Raising a lower bound a few operators at a time: 7 electrons in 8 orbitals of the radical cation of 1,2-butadiene

C₄H₆⁺, the radical cation of 1,2-butadiene (SMILES CC=C=C, with its heavy atoms numbered from the left). Bond lengths in Å: C1–C2 1.46; C2–C3 1.33; C3–C4 1.28; C4–H10 1.09. We keep 7 electrons in 8 localized ROHF/6-31G orbitals of the doublet, and freeze the other 22. Filled in the mean field: 1 = σ(C3–C4), 2 = σ(C1–C2), 3 = σ(C4–H10). Half filled: 4 = π(C2–C3). Empty: 5 = π*(C2–C3), 6 = σ*(C4–H10), 7 = σ*(C1–C2), 8 = σ*(C3–C4).

Let a_p and b_p remove an up and a down electron from orbital p, and E_pq = a_p†a_q + b_p†b_q. Then H = Σ h_pq E_pq + ½ Σ (pq|rs) (E_pq E_rs − δ_qr E_ps) is defined by these rounded integrals, with h_pq = h_qp and (pq|rs) = (qp|rs) = (rs|pq). Any others are set to zero. That can drop small repulsion integrals, apart from their mean field, which we add to h. With that and the rounding, this H is only a model of the active space. Energies are in millihartree.
h11 = −3647, h22 = −2832, h33 = −2999, h44 = −2557, h55 = −2399, h66 = −2052, h77 = −1747, h88 = −2234, h12 = 11, h13 = −127, h15 = −8, h16 = −48, h18 = 31, h23 = 6, h24 = −16, h25 = 15, h27 = 167, h28 = −9, h34 = 35, h35 = −5, h36 = −264, h38 = 89, h45 = 155, h46 = −23, h47 = −39, h56 = −43, h57 = −38, h58 = −16, h67 = 7, h68 = 59, h78 = −11
(11|11) = 768, (11|22) = 224, (11|33) = 427, (11|44) = 384, (11|55) = 418, (11|66) = 410, (11|77) = 216, (11|88) = 703, (22|22) = 705, (22|33) = 157, (22|44) = 352, (22|55) = 408, (22|66) = 152, (22|77) = 639, (22|88) = 222, (33|33) = 671, (33|44) = 265, (33|55) = 252, (33|66) = 630, (33|77) = 152, (33|88) = 458, (44|44) = 388, (44|55) = 427, (44|66) = 252, (44|77) = 338, (44|88) = 380, (55|55) = 500, (55|66) = 238, (55|77) = 390, (55|88) = 411, (66|66) = 648, (66|77) = 148, (66|88) = 440, (77|77) = 636, (77|88) = 214, (88|88) = 699
(13|13) = 22, (14|14) = 24, (15|15) = 28, (16|16) = 17, (18|18) = 144, (24|24) = 19, (25|25) = 25, (27|27) = 148, (34|34) = 19, (35|35) = 12, (36|36) = 152, (38|38) = 25, (45|45) = 111, (46|46) = 11, (47|47) = 14, (48|48) = 16, (57|57) = 20, (58|58) = 26, (68|68) = 22
(11|13) = −10, (11|18) = 13, (11|24) = 18, (11|25) = −15, (11|27) = −29, (11|34) = −22, (11|35) = 13, (11|36) = 104, (11|38) = −34, (11|45) = −124, (11|46) = 8, (11|47) = 16, (11|56) = −26, (22|18) = 31, (22|24) = −29, (22|25) = 25, (22|27) = −24, (22|28) = 9, (22|34) = −17, (22|35) = 11, (22|36) = 13, (22|38) = −9, (22|45) = 103, (22|46) = 23, (22|47) = −11, (22|56) = 13, (33|13) = 29, (33|16) = 24, (33|18) = −80, (33|25) = −8, (33|27) = −15, (33|34) = 53, (33|35) = −49, (33|36) = 15, (33|45) = −65, (33|46) = −28, (33|47) = 10, (33|56) = −23, (33|58) = 9, (44|18) = 48, (44|24) = 10, (44|27) = −60, (44|34) = −22, (44|35) = 17, (44|36) = 31, (44|38) = −16, (44|45) = −10, (44|46) = 18, (44|47) = 9, (55|13) = −10, (55|18) = 77, (55|24) = 12, (55|27) = −84, (55|34) = −30, (55|35) = 25, (55|36) = 34, (55|38) = −21, (55|46) = 24, (55|47) = 10, (66|13) = 21, (66|16) = 19, (66|18) = −85, (66|27) = −14, (66|34) = 54, (66|35) = −45, (66|36) = −23, (66|45) = −59, (66|46) = −34, (66|47) = 9, (66|56) = −19, (77|18) = 29, (77|24) = −30, (77|25) = 17, (77|28) = 8, (77|34) = −16, (77|35) = 10, (77|36) = 12, (77|38) = −9, (77|45) = 99, (77|46) = 22, (77|47) = −11, (77|56) = 12, (88|13) = −8, (88|24) = 17, (88|25) = −14, (88|27) = −29, (88|34) = −14, (88|36) = 114, (88|38) = −23, (88|45) = −120, (88|46) = 10, (88|47) = 15, (88|56) = −31, (88|68) = 9
(13|14) = −12, (13|15) = 11, (13|16) = 17, (13|18) = −15, (13|35) = −8, (13|38) = −11, (13|48) = −9, (13|58) = 14, (13|68) = −15, (14|15) = −19, (14|48) = 11, (14|58) = −17, (15|48) = −16, (15|58) = 25, (16|38) = −12, (16|58) = 8, (16|68) = −17, (18|34) = −21, (18|35) = 26, (18|36) = −38, (18|38) = −12, (18|45) = −27, (18|56) = 8, (24|25) = 14, (24|27) = −11, (24|45) = −12, (24|47) = −9, (24|57) = −14, (25|45) = 15, (25|47) = −14, (25|57) = −20, (27|45) = −31, (27|47) = −18, (34|35) = −13, (34|36) = −16, (35|45) = −9, (36|45) = −14, (36|46) = 27, (36|56) = −20, (36|68) = 10, (38|68) = 19, (45|56) = 14, (47|57) = 14, (48|58) = −17, (58|68) = −8

E₀ is the lowest energy of this finite-basis H for 7 electrons with total spin 1/2. ⟨H⟩ is linear in the moments γ_pq = ⟨E_pq⟩ and Γ(pq|rs) = ⟨E_pq E_rs⟩ − δ_qr γ_ps, the spin-free one- and two-electron reduced density matrices (RDMs). As H is real, we can take the state to be real, with γ_pq = γ_qp and Γ(pq|rs) = Γ(rs|pq) = Γ(qp|sr). Minimizing ⟨H⟩ over all values of the moments that meet a chosen set of necessary conditions is a semidefinite program, and gives a lower bound (the variational 2-RDM method, or bootstrap).

Our operators are the excitations E_pq, the triplet excitations M_pq = √6 b_p†a_q, the singlet pairs S_pq = b_q a_p + b_p a_q, the triplet pairs T_pq = √6 a_q a_p, the hole pairs S† and T†, and c_p = √2 a_p and c†. The square roots only clear fractions. Averaging a state over all directions of its spin leaves γ and Γ unchanged, so we always do so, for trial states too. Then γ and Γ determine the averages of our operators' products. Normal ordering gives
⟨E_pq†E_rs⟩ = δ_pr γ_qs + Γ(qp|rs)
⟨M_pq†M_rs⟩ = 3δ_pr γ_qs − Γ(qp|rs) − 2Γ(qs|rp)
⟨S_pq†S_rs⟩ = Γ(pr|qs) + Γ(ps|qr)
⟨T_pq†T_rs⟩ = Γ(pr|qs) − Γ(ps|qr)

The N-representability conditions that we impose are:
- Sum rules, two for the number of electrons and one for the total spin: Σ γ_pp = 7, Σ_r Γ(pq|rr) = 6γ_pq and Σ Γ(pq|qp) = −12.
- Box bounds: 0 ≤ γ_pp ≤ 2, 0 ≤ Γ(pp|qq) ≤ 4, and any other γ is within ±1 and Γ within ±2.
- ⟨A†A⟩ ≥ 0 for each single operator A above.
- The square O†O has ⟨O†O⟩ ≥ 0 for every real combination O of the operators in a chosen basis, so that their moment matrix ⟨A†B⟩ is positive semidefinite. It has a block for each type of operator, and the constant 1 counts as type E. Complete blocks give the P (S, T), Q (S†, T†) and G (E, M) conditions.

This H is small enough to diagonalize, so we do that first. To make a trial state, we take the main kets of the exact lowest state, and optimize and round their amplitudes. This trial state, which we don't normalize, gives an upper bound. In its kets, pq creates the singlet pair a_p†b_q† + a_q†b_p†, pp creates a_p†b_p†, and a lone p creates a_p†.
ψ = 200|11 22 33 4⟩ − 17|11 22 66 4⟩ − 14|11 33 77 4⟩ − 10|22 33 88 4⟩ + 4|11 22 66 3⟩ − 3|11 22 44 6⟩ − 3|11 33 55 4⟩ − 3|22 33 55 4⟩ − 3|22 33 58 1⟩ + 2|11 22 36 5⟩ − 2|11 22 44 5⟩ − 2|11 22 88 4⟩ + 2|11 24 33 5⟩ + 2|11 27 33 5⟩ + 2|11 33 44 5⟩ − 2|11 33 47 2⟩ + 2|11 33 55 2⟩ − 2|11 33 57 2⟩ − 2|11 33 77 2⟩ − 2|18 22 35 4⟩ − 2|18 22 44 3⟩ − 2|22 33 44 5⟩ − |11 22 55 4⟩ − |11 22 56 4⟩ + |11 66 77 4⟩ − |13 22 68 4⟩ − |13 22 88 4⟩ + |18 22 36 4⟩ + |22 33 48 1⟩ + |22 66 88 4⟩
Its energy is U ≈ −14279.510, and its correlation energy, counted from its first ket, is 39. The orbitals hold 1.99, 1.99, 1.98, 1.00, 0.00, 0.02, 0.01 and 0.01 electrons. By the gap we mean U minus the lower bound, and by a gain or loss a rise or fall of the lower bound. We also solve with complete blocks beforehand, and use that bound and E₀ to judge our progress and decide when to stop.

We start from 64 operators, and add 39 by a quick search that, after each solve, takes the candidate with the highest estimated gain per operator. That gives this basis:
Complete blocks: S†, T†
Block E: E18, E22, E24, E25, E27, E33, E35, E36, E38, E43, E45, E46, E47, E48, E54, E55, E58, E65, E66, E77, E78, E85, E86, E88
Block S: S24, S25, S47, S57, S77
Block T: T25, T27, T35, T36, T38, T46, T47, T56, T57, T67
The bound is then −14576.5.

At each step we look for single operators or small groups that would rule out the current minimizer, and shortlist them, mainly by cheap estimates that use ψ. We try each candidate by solving again, and keep the one that raises the bound most per operator. Those that we show or work through are picked afterwards: the winner, and a sample that favours large gains and violations. Choices are made before rounding, and ties or very near ties are broken arbitrarily. Gains, losses and computed bounds follow from the rounded gaps, so a very small gain or loss shows as zero. Moments, matrix entries, weights and other diagnostics are each rounded from unrounded values, so they can disagree in the last digits, or show as zero when small. Numbers are computed in floating point unless they are called proved. Proved bounds are rounded outwards, and the windows between them come from the printed numbers, as do percentages. By the minimizer we mean the optimal moments, taken near their analytic centre if they aren't unique.

In tables, O combines the new operators, and perhaps some already in the basis, so that its square has a negative average at the minimizer.

Steps 1 to 9, showing only what we keep:
step | gap | add | O | ⟨O†O⟩ | in ψ | gain
1 | 297.0 | E44 | E18 + 0.9 E44 − 0.5 E66 − 0.4 E33 | −0.51 | 0.019 | 30.1
2 | 266.9 | E63 | E18 − 0.9 E36 − 0.5 E63 | −0.43 | 0.34 | 29.2
3 | 237.7 | E68 | E68 + E86 | −3.5 | 0.03 | 30.2
4 | 207.5 | E81 | E35 + 0.9 E18 + 0.4 E81 | −0.29 | 0.23 | 22.4
5 | 185.1 | E16 | E58 + 0.9 E16 | −1.0 | 0.01 | 21.8
6 | 163.3 | E57, E75 | E57 + E75 − E88 | −8.7 | 0.03 | 32.5
7 | 130.8 | E56 | E56 − E65 | −1.8 | 0.02 | 12.1
8 | 118.7 | E15 | E15 + 0.9 E85 | −0.64 | 0.004 | 12.3
9 | 106.4 | 1 | E45 + 0.7 E77 + 0.5 E22 + 0.3 E54 − 1.1 | −0.031 | 0.10 | 10.3

The dual solution is a certificate: it writes ⟨H⟩ as the bound plus nonnegative terms, such as weighted squares. A term's slack is its value in ψ, so the slacks add up to the gap and show where the bound, or ψ, falls short. In a tight certificate, an operator's square can therefore have a large weight only if the operator nearly annihilates ψ. A certificate's split into squares isn't unique, so squares that we quote in different places can come from different splits.

Step 10. The gap is 96.1. We try 32 candidates, and show 12.
(a) The minimizer has Γ(28|77) = −0.67 (0.00 in ψ; coefficient 16 in ⟨H⟩, counting every term with this moment), γ77 = 0.02, Γ(22|77) = 0.00, Γ(27|72) = 0.00, Γ(27|78) = 0.35, Γ(77|88) = 0.01 and Γ(78|87) = −0.01. For O = M27 − M87,
⟨O†O⟩ = [3γ77 − 2Γ(22|77) − Γ(27|72)] + [3γ77 − 2Γ(77|88) − Γ(78|87)] + 2[Γ(27|78) + 2Γ(28|77)] = 0.06 + 0.05 − 1.98 = −1.87, against 0.06 in ψ.
Adding M27 and M87 gains 5.2.
(b) The minimizer has Γ(27|27) = −0.32 (−0.14 in ψ; coefficient 148 in ⟨H⟩), γ22 = 1.94, γ28 = −0.08, γ88 = 0.02 and Γ(27|87) = 0.001. For O = E27 − E78 + 0.3 E72,
⟨O†O⟩ = [γ77 + Γ(27|72)] + [γ88 + Γ(78|87)] + 0.09[γ22 + Γ(27|72)] − 2Γ(27|87) + 0.6Γ(27|27) − 0.6[γ28 + Γ(27|78)] = 0.020 + 0.010 + 0.175 − 0.002 − 0.192 − 0.162 = −0.151, against 0.11 in ψ.
Adding E72 gains 10.3.
(c) The minimizer has Γ(78|78) = 1.38 (0.00 in ψ; coefficient 0 in ⟨H⟩), Γ(77|77) = 0.01 and Γ(88|88) = 0.00. For O = S77 − S88,
⟨O†O⟩ = 2Γ(77|77) + 2Γ(88|88) − 4Γ(78|78) = 0.02 + 0.00 − 5.52 = −5.50, against 0.03 in ψ.
Adding S88 gains 1.4.
Gains from other candidates: E14 → 6.0; E26 → 1.8; E82 → 7.3; S22 → 7.9; S44 → 4.6; S66 → 0.7; T45 → 2.3; T78 → 6.8; c6, c7 and c8 → 1.1.
We keep E72, which moves an electron from σ(C1–C2) to σ*(C1–C2). To see why E27 and E72 go together, note that E27|11 33 77 4⟩ = E72|11 22 33 4⟩. These kets have amplitudes −14 and 200 in ψ, so they cancel in E27 + 0.07 E72. Its square averages to 0.0011 in ψ, against 0.011 for E27 alone. The new certificate has E72 in the square of E27 − 0.17 E55 − 0.15 E47 + 0.13 E72 + …, with weight 266, and its cross terms with E72 supply 67 of the coefficient 148 of Γ(27|27) in ⟨H⟩.

Step 11. The gap is 85.8. We try 32 candidates, and show 11.
Terms with most slack, taking at most one from each block: the square of E45 + 0.86 E77 + 0.82 E22 − 2.21 + … with weight 129 has 16; the square of S11† + 0.73 S33† + 0.61 S44† + 0.35 S22† + … with weight 37 has 12; the square of T15† + 0.5 T38† − 0.38 T13† − 0.37 T14† + … with weight 47 has 3.5.
The off-diagonal moments that lower the minimizer's energy most, relative to ψ, are Γ(45|45) = −0.27 (0.00 in ψ; coefficient 111 in ⟨H⟩), Γ(18|18) = −0.20 (−0.10 in ψ; coefficient 144 in ⟨H⟩) and Γ(27|27) = −0.23 (−0.14 in ψ; coefficient 148 in ⟨H⟩).
The minimizer has Γ(13|88) = 0.022 (0.001 in ψ; coefficient −16 in ⟨H⟩), Γ(13|77) = −0.020 (0.000 in ψ; coefficient 0 in ⟨H⟩), γ33 = 1.957 (1.983 in ψ), γ77 = 0.022, γ88 = 0.017, Γ(13|31) = −1.942, Γ(77|77) = 0.005, Γ(77|88) = 0.012 and Γ(88|88) = 0. For O = E13 − 0.9 E88 + 0.7 E77,
⟨O†O⟩ = [γ33 + Γ(13|31)] + 0.81[γ88 + Γ(88|88)] + 0.49[γ77 + Γ(77|77)] − 1.8Γ(13|88) + 1.4Γ(13|77) − 1.26Γ(77|88) = 0.015 + 0.014 + 0.013 − 0.040 − 0.028 − 0.015 = −0.041, against 0.024 in ψ.
Adding E13 gains 2.3.
Other candidates:
add | O | ⟨O†O⟩ | in ψ | gain
E26 | E26 + 0.9 E86 | −0.30 | 0.013 | 1.3
E34 | E34 + 0.6 E65 − 0.5 E55 | −0.21 | 0.011 | 5.9
E74 | E47 + 0.5 E74 | −0.26 | 0.25 | 6.1
E87 | E78 − E87 | −2.8 | 0.02 | 5.1
M27, M87 | M27 − M87 | −1.4 | 0.06 | 4.0
S22 | S77 + 0.1 S22 | −0.042 | 0.0042 | 2.2
S44 | S44 + S77 | −2.0 | 0.02 | 5.1
S66 | S66 − S77 | −5.1 | 0.05 | 0.6
S88 | S77 − S88 | −5.6 | 0.03 | 1.4
T45 | T45 − 0.7 T35 + 0.6 T36 | −0.26 | 0.007 | 2.2
We keep E74, which moves an electron from π(C2–C3) to σ*(C1–C2).

Step 12. The gap is 79.7. We try 32 candidates, and show 9.
Slack in each block or other part of the certificate, leaving out any that rounds to zero: single operators 1, E 37, S 1, S† 30, T 1, T† 10.
The minimizer has Γ(34|55) = 0.13 (0.00 in ψ; coefficient −60 in ⟨H⟩), Γ(34|56) = −0.11 (0.00 in ψ; coefficient 0 in ⟨H⟩), γ44 = 0.94 (1.00 in ψ), γ55 = 0.07, Γ(34|43) = −0.91, Γ(55|55) = 0.01, Γ(55|56) = −0.02 and Γ(56|65) = −0.01. For O = E34 − 0.6 E55 + 0.6 E65,
⟨O†O⟩ = [γ44 + Γ(34|43)] + 0.36[γ55 + Γ(55|55)] + 0.36[γ55 + Γ(56|65)] − 1.2Γ(34|55) + 1.2Γ(34|56) − 0.72Γ(55|56) = 0.03 + 0.03 + 0.02 − 0.16 − 0.13 + 0.01 = −0.20, against 0.012 in ψ.
Adding E34 gains 5.5.
Other candidates:
add | O | ⟨O†O⟩ | in ψ | gain
E14 | E58 − 0.9 E14 | −0.29 | 0.009 | 6.1
E28 | E28 + E77 | −0.93 | 0.021 | 6.3
E67 | E58 + E67 | −1.6 | 0.02 | 0.3
E87 | E87 − 0.7 E27 + 0.7 E46 | −0.43 | 0.020 | 3.2
M27, M87 | M27 − M87 | −1.5 | 0.06 | 4.6
S66 | S66 − S77 | −3.6 | 0.05 | 0.0
S67 | S67 − S77 | −1.5 | 0.02 | 0.0
T45 | T45 − 0.7 T35 | −0.15 | 0.006 | 2.7
We keep E28, which moves an electron from σ*(C3–C4) to σ(C1–C2). Since E28 takes an electron from the nearly empty σ*(C3–C4), it nearly annihilates ψ, and its square averages to about 0 there. The new certificate has E28 in the square of E28 − 0.15 E15 + 0.14 E77 + 0.08 E22 + …, with weight 48, and its cross terms with E28 supply 13 of the coefficient 16 of Γ(28|77) in ⟨H⟩.

Step 13. The gap is 73.4. We try 32 candidates, and show 11.
(a) The minimizer has Γ(58|76) = −1.10 (0.00 in ψ; coefficient 0 in ⟨H⟩), γ55 = 0.07, γ66 = 0.06, Γ(58|85) = −0.01 and Γ(67|76) = −0.02. For O = E76 + E85,
⟨O†O⟩ = [γ66 + Γ(67|76)] + [γ55 + Γ(58|85)] + 2Γ(58|76) = 0.04 + 0.06 − 2.20 = −2.10, against 0.02 in ψ.
Adding E76 gains 0.3. The new minimizer satisfies this square mainly by moving Γ(58|76) from −1.10 to −0.02.
(b) The minimizer has Γ(34|55) = 0.14 (0.00 in ψ; coefficient −60 in ⟨H⟩), Γ(33|55) = 0.11, Γ(35|53) = −0.02, Γ(35|54) = −0.02, Γ(44|55) = 0.02 and Γ(45|54) = 0.02. For O = T45 − 0.7 T35,
⟨O†O⟩ = [Γ(44|55) − Γ(45|54)] + 0.49[Γ(33|55) − Γ(35|53)] − 1.4[Γ(34|55) − Γ(35|54)] = 0.000 + 0.064 − 0.224 = −0.160, against 0.006 in ψ.
Adding T45 gains 2.9.
(c) The minimizer has γ44 = 0.94, Γ(34|43) = −0.92 and Γ(55|55) = 0.01. For O = E34 − 0.8 E55,
⟨O†O⟩ = [γ44 + Γ(34|43)] + 0.64[γ55 + Γ(55|55)] − 1.6Γ(34|55) = 0.020 + 0.051 − 0.224 = −0.153, against 0.011 in ψ.
Adding E34 gains 5.5.
Gains from other candidates: E14 → 5.8; E53 → 4.8; E67 → 0.4; E87 → 1.4; M15 and M48 → 3.2; M65, M78 and M87 → 0.0; S22 → 0.9; S56 → 0.2.
We keep E14, which moves an electron from π(C2–C3) to σ(C3–C4). Since E14 puts an electron into the nearly full σ(C3–C4), it nearly annihilates ψ, and its square averages to only 0.0035 there. The new certificate has E14 in the square of E58 − 0.94 E48 + 0.84 E15 − 0.77 E14 + …, with weight 19, and its cross terms with E14 supply −30 of the coefficient −34 of Γ(14|85) in ⟨H⟩.

Step 14. The gap is 67.6. We try 32 candidates, and show 10.
The minimizer has Γ(34|55) = 0.15 (0.00 in ψ; coefficient −60 in ⟨H⟩), γ44 = 0.94, γ55 = 0.06, Γ(34|43) = −0.91 and Γ(55|55) = 0.02. For O = E34 − 0.8 E55,
⟨O†O⟩ = [γ44 + Γ(34|43)] + 0.64[γ55 + Γ(55|55)] − 1.6Γ(34|55) = 0.030 + 0.051 − 0.240 = −0.159, against 0.011 in ψ.
Adding E34 gains 5.7.
Other candidates:
add | O | ⟨O†O⟩ | in ψ | gain
E13 | E13 − 0.9 E88 + 0.6 E77 | −0.049 | 0.022 | 2.1
E26 | E26 − 0.8 E65 | −0.16 | 0.002 | 0.4
E53 | E18 + 0.1 E53 + 0.1 E81 | −0.031 | 0.019 | 6.1
E67 | E58 + E67 | −3.7 | 0.02 | 0.3
E84 | E48 + 0.3 E84 | −0.11 | 0.093 | 5.3
M35, M45 | M35 + 0.8 M45 | −0.38 | 0.005 | 1.6
S78 | S77 + S78 | −0.20 | 0.020 | 0.7
T45 | T45 − 0.7 T35 | −0.18 | 0.006 | 3.4
T68 | T57 − T68 | −3.6 | <0.01 | 0.0
We keep E53, which moves an electron from σ(C4–H10) to π*(C2–C3).

Step 15. The gap is 61.5. We try 32 candidates, and show 8.
Terms with most slack: the square of E45 + 0.95 E22 + 0.95 E77 − 2.82 + … with weight 146 has 15; the square of S11† + 0.68 S33† + 0.51 S44† − 0.37 S13† + … with weight 45 has 10.
(a) The minimizer has Γ(67|78) = 1.30 (0.00 in ψ; coefficient 0 in ⟨H⟩), Γ(67|67) = 0.68 (0.00 in ψ; coefficient 0 in ⟨H⟩), γ66 = 0.05, γ77 = 0.02, Γ(67|76) = −0.02, Γ(67|87) = −0.35 and Γ(78|87) = −0.01. For O = E67 − 0.9 E87 − 0.6 E76,
⟨O†O⟩ = [γ77 + Γ(67|76)] + 0.81[γ77 + Γ(78|87)] + 0.36[γ66 + Γ(67|76)] − 1.8Γ(67|78) − 1.2Γ(67|67) + 1.08Γ(67|87) = 0.00 + 0.01 + 0.01 − 2.34 − 0.82 − 0.38 = −3.52, against 0.02 in ψ.
Adding E67, E76 and E87 gains 1.5, and separately they gain 0.3, 0.2 and 1.3.
(b) The minimizer has Γ(48|48) = −0.33 (0.00 in ψ; coefficient 16 in ⟨H⟩), γ44 = 0.94, γ88 = 0.02 and Γ(48|84) = −0.01. For O = E48 + 0.3 E84,
⟨O†O⟩ = [γ88 + Γ(48|84)] + 0.09[γ44 + Γ(48|84)] + 0.6Γ(48|48) = 0.010 + 0.084 − 0.198 = −0.104, against 0.093 in ψ.
Adding E84 gains 5.3.
Gains from other candidates: E34 → 5.2; M35 and M45 → 1.3; S22 → 1.1; T45 → 3.2; T68 → 0.1; c6, c7 and c8 → 0.6.
We keep E84, which moves an electron from π(C2–C3) to σ*(C3–C4).

Step 16. The gap is 56.2. We try 32 candidates, and show 9.
Off the diagonal, the energy is lowered most by Γ(45|45) = −0.26 (0.00 in ψ; coefficient 111 in ⟨H⟩), Γ(18|18) = −0.18 (−0.10 in ψ; coefficient 144 in ⟨H⟩) and Γ(36|36) = −0.24 (−0.17 in ψ; coefficient 152 in ⟨H⟩).
add | O | ⟨O†O⟩ | in ψ | gain
E31 | E58 − E88 + 0.8 E31 + 0.5 E77 | −0.051 | 0.031 | 1.4
E34 | E34 − 0.9 E55 | −0.15 | 0.012 | 5.0
E76 | E76 − E78 | −2.0 | 0.02 | 0.2
M45, M54 | M45 − 0.3 M54 | −0.14 | 0.28 | 0.9
S22 | S77 + 0.1 S22 | −0.035 | 0.0042 | 1.1
T26 | T27 + 0.7 T26 | −0.15 | 0.024 | 0.4
T45 | T45 − 0.7 T35 + 0.6 T36 | −0.27 | 0.007 | 3.5
T68 | T47 − T68 | −3.5 | 0.01 | 0.1
c7, c8 | c7 − c8 | −0.049 | 0.017 | 0.3
We keep E34, which moves an electron from π(C2–C3) to σ(C4–H10). The new certificate has E34 in the square of E18 − 0.82 E34 − 0.64 E66 + 0.44 E55 + …, with weight 35, and its cross terms with E34 supply −25 of the coefficient −60 of Γ(34|55) in ⟨H⟩.

Step 17. The gap is 51.2. We try 30 candidates, and show 9.
(a) The minimizer has Γ(46|78) = 1.51 (0.00 in ψ; coefficient 0 in ⟨H⟩), γ44 = 0.97, γ88 = 0.01, Γ(46|64) = −0.02 and Γ(78|87) = −0.01. For O = E78 − 0.7 E64,
⟨O†O⟩ = [γ88 + Γ(78|87)] + 0.49[γ44 + Γ(46|64)] − 1.4Γ(46|78) = 0.00 + 0.47 − 2.11 = −1.64, against 0.49 in ψ.
Adding E64 gains 3.4.
(b) The minimizer has Γ(58|76) = −1.48 (0.00 in ψ; coefficient 0 in ⟨H⟩), Γ(55|77) = 0.02, Γ(56|78) = 0.00, Γ(57|75) = 0.00, Γ(66|88) = 0.02 and Γ(68|86) = −0.01. For O = S57 + S68,
⟨O†O⟩ = [Γ(55|77) + Γ(57|75)] + [Γ(66|88) + Γ(68|86)] + 2[Γ(56|78) + Γ(58|76)] = 0.02 + 0.01 − 2.96 = −2.93, against less than 0.01 in ψ.
Adding S68 gains 0.0. The new minimizer satisfies this square mainly by moving Γ(58|76) from −1.48 to 0.00.
Gains from other candidates: E67 → 0.2; E76 → 0.1; M68 and M77 → 0.0; S44 → 0.5; S46 → 0.1; T68 → 0.1; T78 → 0.0.
We keep E64, which moves an electron from π(C2–C3) to σ*(C4–H10).

Step 18. The gap is 47.8. We try 32 candidates, and show 7.
add | O | ⟨O†O⟩ | in ψ | gain
E52 | E47 − 0.8 E45 − 0.2 E54 − 0.1 E52 + 0.1 E74 | −0.0088 | 0.075 | 1.1
E76 | E76 − E78 | −2.0 | 0.02 | 0.1
E83 | E16 − 0.7 E38 − 0.1 E83 | −0.015 | 0.017 | 2.0
M18, M81 | M18 − 0.1 M81 | −0.046 | 0.016 | 1.6
S22 | S77 + 0.1 S22 | −0.038 | 0.0042 | 1.5
S88 | S77 − S88 | −4.9 | 0.03 | 0.1
T18 | T18 − T38 | −0.091 | 0.016 | 2.2
We keep T18, which takes a triplet pair from σ(C3–C4) and σ*(C3–C4). The new certificate has T18 in the square of T18 − 0.16 T38 − 0.03 T36 + 0.03 T35 + …, with weight 206, and its cross terms with T18 supply 13 of the coefficient 28 of Γ(13|85) in ⟨H⟩.

Step 19. The gap is 45.6. We try 32 candidates, and show 7.
Terms with most slack: the square of E45 + 0.84 E22 + 0.83 E77 − 2.55 + … with weight 165 has 14; the square of S11† + 0.59 S33† − 0.45 S13† + 0.34 S22† + … with weight 70 has 4.4.
Gains from some candidates: E67 → 0.0; E76 → 0.0; E83 → 1.8; S22 → 1.4; S55 → 0.9; T28 → 0.4; T45 → 1.1.
A larger group can help where its members can't. So when progress is slow, we may also add many of a block's operators at once, and repeatedly drop those that the certificate needs least. Of the groups along the way that are small enough for one step (never over 14) and keep over 15% of the gain that the pruning starts with, we take the one that gains most per operator. Blocks that are hardly violated or lack fewer than four operators are left out. A dash means that the operators added gain too little to be worth pruning, or that pruning left no such group.
block | lowest eigenvalue if complete | missing operators | gain from all | group left by pruning | its gain | per operator
E | −2.3 | 23 | 6.7 | E11, E83 | 1.8 | 0.90
M | −4.5 | 64 | 21.0 | M18, M27, M45, M54, M63, M72, M81 | 7.6 | 1.1
S | −2.6 | 31 | 26.9 | S44, S55 | 12.5 | 6.3
T | −1.6 | 17 | 2.7 | – | – | –
c | −0.031 | 8 | 0.4 | – | – | –
We keep S44 and S55.

Step 20. The gap is 33.1. We try 32 candidates, and show 7.
Slack by part: box bounds 0.1, single operators 2.1, E 15.3, S 1.6, S† 10.5, T 0.7, T† 2.8.
Terms with most slack: the square of S11† + 0.65 S33† − 0.54 S13† − 0.15 S16† + … with weight 84 has 3.9; the square of E18 − 0.32 E66 − 0.3 E36 + 0.96 + … with weight 288 has 3.3.
Off the diagonal, the energy is lowered most by Γ(27|27) = −0.21 (−0.14 in ψ; coefficient 148 in ⟨H⟩), Γ(18|18) = −0.17 (−0.10 in ψ; coefficient 144 in ⟨H⟩), Γ(36|36) = −0.23 (−0.17 in ψ; coefficient 152 in ⟨H⟩) and Γ(22|45) = −0.020 (−0.001 in ψ; coefficient 206 in ⟨H⟩).
add | O | ⟨O†O⟩ | in ψ | gain
E31 | E28 + 0.9 E58 + 0.7 E31 + 0.5 E56 − 0.4 E55 | −0.016 | 0.017 | 0.3
E76 | E48 − E76 | −2.2 | 0.02 | 0.1
E83 | E16 − 0.6 E38 − 0.1 E83 | −0.017 | 0.018 | 1.7
M18, M81 | M18 − 0.1 M81 | −0.041 | 0.016 | 1.6
S22 | S77 + 0.1 S22 | −0.040 | 0.0042 | 2.2
T78 | T46 + T78 | −2.1 | 0.02 | 0.0
c6, c7 | c7 + 0.9 c6 | −0.0093 | 0.023 | 0.0
We keep S22, which takes a singlet pair from σ(C1–C2). Note that S77|11 33 77 4⟩ = S22|11 22 33 4⟩. These kets have amplitudes −14 and 200 in ψ, so they cancel in S77 + 0.07 S22. Its square averages to 0.00050 in ψ, against 0.020 for S77 alone. The new certificate has S22 in the square of S77 + 0.27 S55 − 0.2 S47 + 0.1 S22 + …, with weight 60, and its cross terms with S22 supply 24 of the coefficient 148 of Γ(27|27) in ⟨H⟩.

Step 21. The gap is 30.9. We try 32 candidates, and show 9.
add | O | ⟨O†O⟩ | in ψ | gain
E52 | E25 − 0.9 E47 + 0.1 E52 − 0.1 E74 + 0.07 E54 | −0.0059 | 0.033 | 0.7
E76 | E76 − E88 | −2.0 | 0.03 | 0.0
E83 | E16 − 0.6 E38 − 0.1 E83 | −0.019 | 0.018 | 1.6
E87 | E78 − E87 | −2.1 | 0.02 | 0.2
M11, M88 | M11 + 0.6 M88 | −0.030 | 0.0029 | 1.1
M18, M81 | M18 − 0.1 M81 | −0.042 | 0.016 | 1.5
S45 | S45 − 0.1 S24 | −0.020 | 0.0090 | 0.8
S88 | S77 − S88 | −4.1 | 0.03 | 0.2
T68 | T67 − T68 | −1.3 | <0.01 | 0.0
We keep E83, which moves an electron from σ(C4–H10) to σ*(C3–C4).

Step 22. The gap is 29.28. We try 32 candidates, and show 7.
Gains from some candidates: E32 → 0.18; E42 → 1.01; E67 → 0.04; M18 and M81 → 1.90; S27 → 0.28; S45 → 0.85; T78 → 0.01.
We again try pruning whole blocks.
block | lowest eigenvalue if complete | missing operators | gain from all | group left by pruning | its gain | per operator
E | −2.3 | 22 | 4.99 | E11, E13, E42, E51, E52, E61 | 3.40 | 0.57
M | −5.8 | 64 | 15.03 | M18, M36, M54, M63, M81 | 5.31 | 1.06
S | −2.6 | 28 | 11.23 | S11, S33, S45, S66, S88 | 4.39 | 0.88
T | −1.5 | 17 | 1.85 | – | – | –
c | −0.010 | 8 | 0.04 | – | – | –
We keep M18, M36, M54, M63 and M81.

Steps 23 to 30, showing only what we keep:
step | gap | add | O | ⟨O†O⟩ | in ψ | gain
23 | 23.97 | E13 | E13 − 0.6 E55 + 0.6 E85 | −0.030 | 0.0085 | 1.26
24 | 22.71 | S45 | S45 + 0.4 S77 − 0.2 S24 | −0.042 | 0.038 | 1.05
25 | 21.66 | E31 | E68 − 0.8 E31 + 0.6 E13 + 0.5 E35 + 0.4 E25 | −0.015 | 0.014 | 0.85
26 | 20.81 | M44 | M18 − 0.1 M44 − 0.05 M81 | −0.010 | 0.028 | 0.74
27 | 20.07 | S27 | S27 − 0.8 S45 − 0.6 S55 | −0.035 | 0.0021 | 0.56
28 | 19.51 | E51 | E15 − 0.6 E48 + 0.3 E58 − 0.1 E84 + 0.07 E51 | −0.0063 | 0.015 | 0.52
29 | 18.99 | S88 | S77 − S88 | −0.83 | 0.030 | 0.51
30 | 18.48 | M35 | M36 − 0.9 M35 − 0.1 M63 | −0.050 | 0.0052 | 0.46

Step 31. The gap is 18.02. We try 33 candidates, and show 6.
Slack by part: single operators 1.6, E 8.4, M 0.9, S 2.0, S† 3.8, T 0.7, T† 0.6.
Terms with most slack: the square of S11† + 0.65 S33† + 0.26 S24† + 0.15 S36† + … with weight 68 has 1.9; the square of E18 − 0.63 E22 − 0.62 E66 + 2.66 + … with weight 254 has 1.7.
Off the diagonal, the energy is lowered most by Γ(27|27) = −0.169 (−0.138 in ψ; coefficient 148 in ⟨H⟩), Γ(33|34) = −0.034 (0.000 in ψ; coefficient 106 in ⟨H⟩), Γ(36|36) = −0.191 (−0.168 in ψ; coefficient 152 in ⟨H⟩) and γ27 = −0.001 (0.009 in ψ; coefficient 334 in ⟨H⟩).
Gains from some candidates: S11 → 0.35; S28 → 0.26; S66 → 0.08; S68 → 0.00; T17 → 0.31; T28 → 0.37.
We again try pruning whole blocks.
block | lowest eigenvalue if complete | missing operators | gain from all | group left by pruning | its gain | per operator
E | −1.9 | 19 | 2.08 | E11, E42, E52, E87 | 1.14 | 0.29
M | −5.2 | 57 | 6.83 | M11, M22, M27, M33, M45, M55, M72, M88 | 3.12 | 0.39
S | −2.4 | 25 | 4.43 | S11, S33, S66 | 1.31 | 0.44
T | −1.1 | 17 | 1.31 | T16, T45 | 0.36 | 0.18
c | −0.018 | 8 | 0.18 | – | – | –
We keep S11, S33 and S66.

At step 27 we also tried adding many operators at once and pruning them, but got no better small group. With 39 operators added, the bound is −14296.22 and the gap is 16.71. We stop here to keep the program small.

Gains from completing one block: E → 1.93; M → 6.89; S → 3.12; T → 1.17.
Completing every block, which gives all of P, Q and G, would leave a gap of 7.79. Adding the T1 and T2 conditions as well, ⟨O†O + OO†⟩ ≥ 0 for every cubic O, would leave 1.666.

The sum-of-squares certificate for the conditions that we chose, rounded to rational numbers and verified in exact arithmetic, proves E₀ ≥ −14296.23. These are some of its main squares:
weight | operator | slack
566 | E18 − 0.19 E66 − 0.18 E33 + 0.33 + … | 1.1
394 | E36 − 0.32 E66 − 0.29 E33 + 1.13 + … | 0.7
367 | E22 + 0.92 E77 + 0.62 E55 − 3.07 + … | 0.8
357 | E27 + 0.09 E72 − 0.07 E55 − 0.09 + … | 0.4
163 | S22† − 0.1 S24† + 0.09 S27† + 0.09 S77† + … | 0.5
123 | E66 + 0.91 E33 + 0.31 E13 − 1.96 + … | 0.5
The sum E33 + E66 counts the electrons in σ(C4–H10) and σ*(C4–H10) together, and that number fluctuates much less than its parts: its variance is 0.0022 in ψ, against 0.031 for E66 alone.

With the trial state, we have proved −14296.23 ≤ E₀ ≤ −14279.51, a window of 16.72, or 43% of ψ's correlation energy. Our earlier diagonalization gave E₀ ≈ −14280.60, so the lower bound is off by 15.63 and the upper by 1.09.